Casimir bounds for Cu₁₄Gd₂ as a polyhedron of 2 triangles, 2 quadrilaterals, 6 pentagons and 1 hexagon

Sites 1, 2, 4…8, 10…16 are Cu²⁺ (s = 1/2); sites 3, 9 are Gd³⁺ (s = 7/2). H = Σ J Sᵢ·Sⱼ over 25 bonds (model values, cm⁻¹):
J = 100 on the path 4–5–…–8, the path 10–11–…–16, 1–2, 1–8, 1–15, 2–7, 4–12, 5–7, 6–10, 11–13, 13–16
J = −4 on 2–3, 3–4, 3–16, 8–9, 9–10, 9–14
Bound E₀, the lowest of its 1,048,576 energies, by splitting H into solvable pieces.

Bounds are rounded outwards (lower ones down, upper ones up). Gaps, the slack and its shares come from the printed numbers.

If H is a sum of pieces, E₀ is at least the sum of their lowest eigenvalues. S(A) sums the spins on the sites A, so S(A)² = Σ s(s+1) + 2Σ Sᵢ·Sⱼ. Two such spins of sizes a and b, coupled to c (written a ⊗ b → c), have S(A)·S(B) = [c(c+1) − a(a+1) − b(b+1)]/2. Images are under the 4 symmetries generated by (2 8)(3 9)(4 10)(5 6)(11 12)(14 16) and (1 15)(2 14)(3 9)(4 10)(5 11)(6 12)(7 13)(8 16).

Minimizing each bond, E₀ ≥ −19×100×(1/2)×(1/2 + 1) − 6×4×(1/2)×(7/2) = −1467. That would need S₇·S(2,5,6,8) = −4×0.75 = −3, below its minimum −1.5.

A star is a site with some of its neighbours. A linear program shares the couplings among stars:
  100 S₇·S(2,5,6,8) ≥ −100×(1/2)×(2 + 1) = −150; likewise S₁₃·S(11,12,14,16)
  50 S₁·S(2,8,15) ≥ −50×(1/2)×(3/2 + 1) = −62.5; likewise S₁₅·S(1,14,16)
  50 S₁·S(2,8) ≥ −50×(1/2)×(1 + 1) = −50; likewise S₁₅·S(14,16)
  50 S₄·S(5,12) ≥ −50×(1/2)×(1 + 1) = −50; likewise S₁₀·S(6,11)
  50 S₅·S(4,6) ≥ −50×(1/2)×(1 + 1) = −50; likewise S₆·S(5,10), S₁₁·S(10,12) and S₁₂·S(4,11)
  −4 S₂·S₃ ≥ −4×(1/2)×(7/2) = −7; likewise S₃·S₁₆, S₈·S₉ and S₉·S₁₄
  −4 S₃·S₄ ≥ −4×(7/2)×(1/2) = −7; likewise S₉·S₁₀
Pairs in several pieces get their full J: 2×50 = 100 on 1–2, 1–15, 4–5, 5–6 (and pairs equivalent by symmetry). So E₀ ≥ −2×150 − 2×62.5 − 2×50 − 2×50 − 4×50 − 4×7 − 2×7 = −867. No weights do better: ⟨Sᵢ·Sⱼ⟩ = −0.5 on 1–2, 2–7, 4–5, 5–6; −0.25 on 1–15, 5–7; 1.75 on 2–3, 3–4 (and images) obeys all such inequalities at this energy. But it makes S(5,6,7)² = 2.25 + 2×(−0.5 − 2×0.25) = 0.25, below its minimum 0.75.

Adding triangles:
  50 S₁·S(2,8,15) ≥ −50×(1/2)×(3/2 + 1) = −62.5; likewise S₁₅·S(1,14,16)
  50 S₁·S(2,8) ≥ −50×(1/2)×(1 + 1) = −50; likewise S₁₅·S(14,16)
  100 S₄·S(5,12) ≥ −100×(1/2)×(1 + 1) = −100; likewise S₁₀·S(6,11)
  50 S(5,6,7)² ≥ 50×(1/2)×(3/2) = 37.5; likewise S(11,12,13)²
  100 S₇·S(2,8) ≥ −100×(1/2)×(1 + 1) = −100; likewise S₁₃·S(14,16)
  −4 S₂·S₃ ≥ −4×(1/2)×(7/2) = −7; likewise S₃·S₁₆, S₈·S₉ and S₉·S₁₄
  −4 S₃·S₄ ≥ −4×(7/2)×(1/2) = −7; likewise S₉·S₁₀
Pairs in several pieces get their full J: 2×50 = 100 on 1–2, 1–15 (and pairs equivalent by symmetry). Subtract the squares' s(s+1) terms, 300×0.75 = 225. So E₀ ≥ −2×62.5 − 2×50 − 2×100 + 2×37.5 − 2×100 − 4×7 − 2×7 − 225 = −817. Bicliques such as S(1,7)·S(2,8) gain nothing.

Any state's mean energy bounds E₀ from above. A collinear state with 2, 3, 4, 6, 8, 11, 13, 15 down frustrates 3–16, 5–7, 8–9, 11–13 and gives −17×25 − 4×7 + 2×7 + 2×25 = −389. In a coupled state Sᵢ acts as gᵢS(A) (projection theorem), with g = 1 at first. Joining A to B adds the energy K times the product S(A)·S(B), where K = Σ J gᵢgⱼ over the bonds between them:
  Align S(1,7) to 1: g = 1/2.
  Align S(2,8) to 1: g = 1/2.
  Align S(4,11) to 1: g = 1/2.
  Align S(5,10) to 1: g = 1/2.
  Align S(13,15) to 1: g = 1/2.
  Align S(14,16) to 1: g = 1/2.
  S(1,7) with S(2,8), 1 ⊗ 1 → 0: product (0 − 2 − 2)/2 = −2, K = 4×100×(1/2)×(1/2) = 100, energy −200.
  S(4,11) with S₁₂, 1 ⊗ 1/2 → 1/2: product (0.75 − 2 − 0.75)/2 = −1, K = 2×100×(1/2) = 100, energy −100; g scales by (2 − 1)/0.75 = 4/3 and −1/3.
  S(4,11,12) with S₆, 1/2 ⊗ 1/2 → 1: product (2 − 0.75 − 0.75)/2 = 0.25, K = 0, energy 0; g scales by 1/2 and 1/2.
  S₃ with S₉, 7/2 ⊗ 7/2 → 0: product (0 − 15.75 − 15.75)/2 = −15.75, K = 0, energy 0.
  S(13,15) with S(14,16), 1 ⊗ 1 → 0: product (0 − 2 − 2)/2 = −2, K = 4×100×(1/2)×(1/2) = 100, energy −200.
  S(4,6,11,12) with S(5,10), 1 ⊗ 1 → 0: product (0 − 2 − 2)/2 = −2, K = 2×100×(1/3)×(1/2) + 2×100×(1/2)×(1/2) = 250/3, energy −500/3.
So E₀ ≤ −2×200 − 100 − 500/3 = −2000/3, with S = 0.

method | certified E₀ | relative gap to −703.96
25 bonds | ≥ −1467.00 | 108%
+ 78 stars | ≥ −867.00 | 23%
+ 2 triangles | ≥ −817.00 | 16%
+ 2 bicliques | ≥ −817.00 | 16%
+ mixtures of S(A)², S(B)², S(A)·S(B) on pairs, ≤ 6 connected sites, stars or bicliques (0.3 s) | ≥ −784.61 | 11%
SDP, ⟨O†O⟩ ≥ 0 for O linear in the spins (38 moments, <0.1 s) | ≥ −1204.54 | 71%
SDP, O quadratic (1524 moments, 2 s) | ≥ −710.69 | 0.96%
collinear | ≤ −389.00 | 45%
coupled | ≤ −666.66 | 5.3%
matrix-product state (80 multiplets kept, S = 0, 2 s) | ≤ −703.96 | 0

Uncertified ⟨Sᵢ·Sⱼ⟩, averaged over images, in the matrix-product state (coupled state in brackets): −0.47 (−0.50) on 1–2, −0.19 (0.00) on 1–15, 0.11 (0.00) on 2–3, −0.48 (−0.50) on 2–7, 0.46 (0.00) on 3–4, −0.46 (−0.42) on 4–5, −0.43 (−0.50) on 5–6, −0.07 (0.00) on 5–7. The last split's slack, −703.96 + 817 = 113.04, divides among its pieces by how far their means in that state (from unrounded correlations) exceed their minima:
piece | mean | minimum | share with images
50 S(5,6,7)² | 56.3 | 37.5 | 33%
−4 S₂·S₃ | −0.4 | −7 | 23%
100 S₄·S(5,12) | −92.1 | −100 | 14%
50 S₁·S(2,8,15) | −57.0 | −62.5 | 10%
−4 S₃·S₄ | −1.9 | −7 | 9%
100 S₇·S(2,8) | −96.6 | −100 | 6%
50 S₁·S(2,8) | −47.4 | −50 | 5%